A correlation in the three-level solid-on-solid model on the square lattice

The infinite square lattice has a site at each integer (x,y). Bonds join sites that differ by (1,0) or (0,1). Each site has a height h = 0 to 2, with steps gᵢⱼ = |hᵢ − hⱼ|, and eᵢ is 1 at either wall (h = 0 or 2) and 0 between them. The Boltzmann weight has a factor (3/5)^gᵢⱼ for each bond and (2/3)^eᵢ for each site. Bound ⟨gᵢⱼ⟩ on sites (0,0) and (1,0), averaged over the lattice's symmetries, in any periodic Gibbs state.

Bounds are rounded outwards (lower ones down, upper ones up), and the gaps between them come from the printed numbers.

Averaging over lattice symmetries and reflecting the heights keeps a state Gibbs. In a Gibbs state any finite set of free sites has Boltzmann probabilities given its boundary (the Dobrushin–Lanford–Ruelle equations), but the boundary's distribution is unknown. So any quantity's average lies between its least and greatest conditional mean, and terms that average to zero by symmetry may be added to it first. The tables give these conditional means, with one boundary state for each distinct row of means, and in each ⟨X⟩ is the wanted average.

Let site 0 = (0,0) be free, with the boundary 1 = (1,0), 2 = (−1,0), 3 = (0,1), 4 = (0,−1). Take X = (g₀₁ + g₀₂ + g₀₃ + g₀₄)/4, Y = e₀ and V = (e₁ + e₂ + e₃ + e₄)/4. By symmetry ⟨Y⟩ = ⟨V⟩.
boundary | odds 0:1:2 | X | Y | V | X + (1/7)(Y − V) | X + (11/6)(Y − V)
0000 | 781250:151875:13122 | 0.1882 | 0.8395 | 1 | 0.1653 | −0.106
0001 | 31250:16875:1458 | 0.464 | 0.660 | 3/4 | 0.451 | 0.299
0002 | 1250:675:162 | 0.7393 | 0.6766 | 1 | 0.693 | 0.146
0011 | 1250:1875:162 | 0.5493 | 0.4296 | 1/2 | 0.539 | 0.4202
0012 | 50:75:18 | 465/572 | 68/143 | 3/4 | 0.774 | 0.310
0022 | 2:3:2 | 1 | 4/7 | 1 | 0.939 | 0.214
0111 | 150:625:54 | 0.4056 | 204/829 | 1/4 | 0.405 | 0.398
0112 | 6:25:6 | 49/74 | 12/37 | 1/2 | 0.637 | 0.340
1111 | 54:625:54 | 108/733 | 108/733 | 0 | 0.168 | 0.417
X + (1/7)(Y − V) is least at 0000, so ⟨X⟩ ≥ 0.1653. X + (11/6)(Y − V) is greatest at 0011, so ⟨X⟩ ≤ 0.4202.

Let sites 0 = (0,0) and 1 = (0,1) be free, with the boundary 2 = (1,0), 3 = (−1,0), 4 = (0,−1), 5 = (1,1), 6 = (−1,1), 7 = (0,2). Take X = g₀₁, Y = (e₀ + e₁)/2 and V = (e₂ + e₃ + e₄ + e₅ + e₆ + e₇)/6. By symmetry ⟨Y⟩ = ⟨V⟩.
boundary | X | Y | V | X + (1/9)(Y − V) | X + (13/7)(Y − V)
000000 | 0.3063 | 0.8007 | 1 | 0.2842 | −0.064
000001 | 0.425 | 0.681 | 5/6 | 0.408 | 0.142
000002 | 0.491 | 0.691 | 1 | 0.457 | −0.083
000011 | 0.5587 | 0.5464 | 2/3 | 0.545 | 0.335
000012 | 0.647 | 0.573 | 5/6 | 0.618 | 0.164
000022 | 0.8246 | 0.6270 | 1 | 0.783 | 0.132
000111 | 0.653 | 0.451 | 1/2 | 0.648 | 0.562
000112 | 0.7511 | 0.4945 | 2/3 | 0.732 | 0.431
000122 | 0.935 | 0.576 | 5/6 | 0.906 | 0.457
000222 | 1.168213 | 0.680702 | 1 | 1.133 | 0.57523
001001 | 0.4479 | 0.5478 | 2/3 | 0.435 | 0.227
001002 | 0.5024 | 0.5611 | 5/6 | 0.472 | −0.003
001011 | 0.4713 | 0.4130 | 1/2 | 0.462 | 0.310
001012 | 0.5469 | 0.4456 | 2/3 | 0.522 | 0.136
001022 | 0.695 | 0.509 | 5/6 | 0.659 | 0.093
001111 | 0.48626 | 0.32635 | 1/3 | 0.485 | 0.473
001112 | 0.574 | 0.375 | 1/2 | 0.560 | 0.342
001122 | 0.7352 | 0.4652 | 2/3 | 0.713 | 0.361
002002 | 0.542 | 0.579 | 1 | 0.495 | −0.240
002011 | 0.513 | 0.433 | 2/3 | 0.487 | 0.079
002012 | 0.568 | 0.472 | 5/6 | 0.528 | −0.103
002022 | 0.6701 | 0.5465 | 1 | 0.620 | −0.172
002111 | 0.520 | 0.352 | 1/2 | 0.504 | 0.245
002112 | 0.5833 | 0.4087 | 2/3 | 0.555 | 0.104
011011 | 0.392 | 0.293 | 1/3 | 0.388 | 0.317
011012 | 0.45810 | 0.33255 | 1/2 | 0.439 | 0.147
011111 | 0.3460 | 0.2218 | 1/6 | 0.352 | 0.448
011112 | 0.427 | 0.276 | 1/3 | 0.421 | 0.321
012012 | 248/499 | 0.3821 | 2/3 | 0.465 | −0.031
012111 | 0.4066 | 0.2670 | 1/3 | 0.399 | 0.283
111111 | 0.268 | 0.163 | 0 | 0.286 | 0.571
X + (1/9)(Y − V) is least at 000000, so ⟨X⟩ ≥ 0.2842. X + (13/7)(Y − V) is greatest at 000222, so ⟨X⟩ ≤ 0.5753.

Using every such identity gives a linear program for the boundary states' probabilities. Each row below adds one set of free sites, which replaces any that it contains. Gaps are relative to |⟨gᵢⱼ⟩ − 8/9|, the distance from random states, which is 0.503 at the last row's midpoint.
region added | unknowns | ⟨gᵢⱼ⟩ ≥ | ⟨gᵢⱼ⟩ ≤ | gap | time
each single site | 13 | 0.166 | 0.420 | 50% | <0.01 s
(0,0), (0,1) | 116 | 0.344 | 0.397 | 11% | 0.02 s
(0,0), (1,0), (0,1) | 574 | 0.378 | 0.394 | 3.2% | 1 s
(0,0), (0,1), (0,2) | 1,482 | 0.378 | 0.394 | 3.2% | 11 s
(0,0), (1,0), (0,1), (1,1) | 1,371 | 0.378 | 0.394 | 3.2% | 7 s

In row 2, the range is [0.267, 1.169] from one region and its own symmetries alone, [0.285, 0.573] with identities between single sites and [0.344, 0.399] with those between pairs. With the weight (3/5)^(gᵢⱼ) changed to w^(gᵢⱼ), row 2 gives [0.011, 0.364] at w = 1/4, [0.085, 0.248] at w = 2/5, [0.561, 0.606] at w = 3/4 and [0.662, 0.687] at w = 5/6.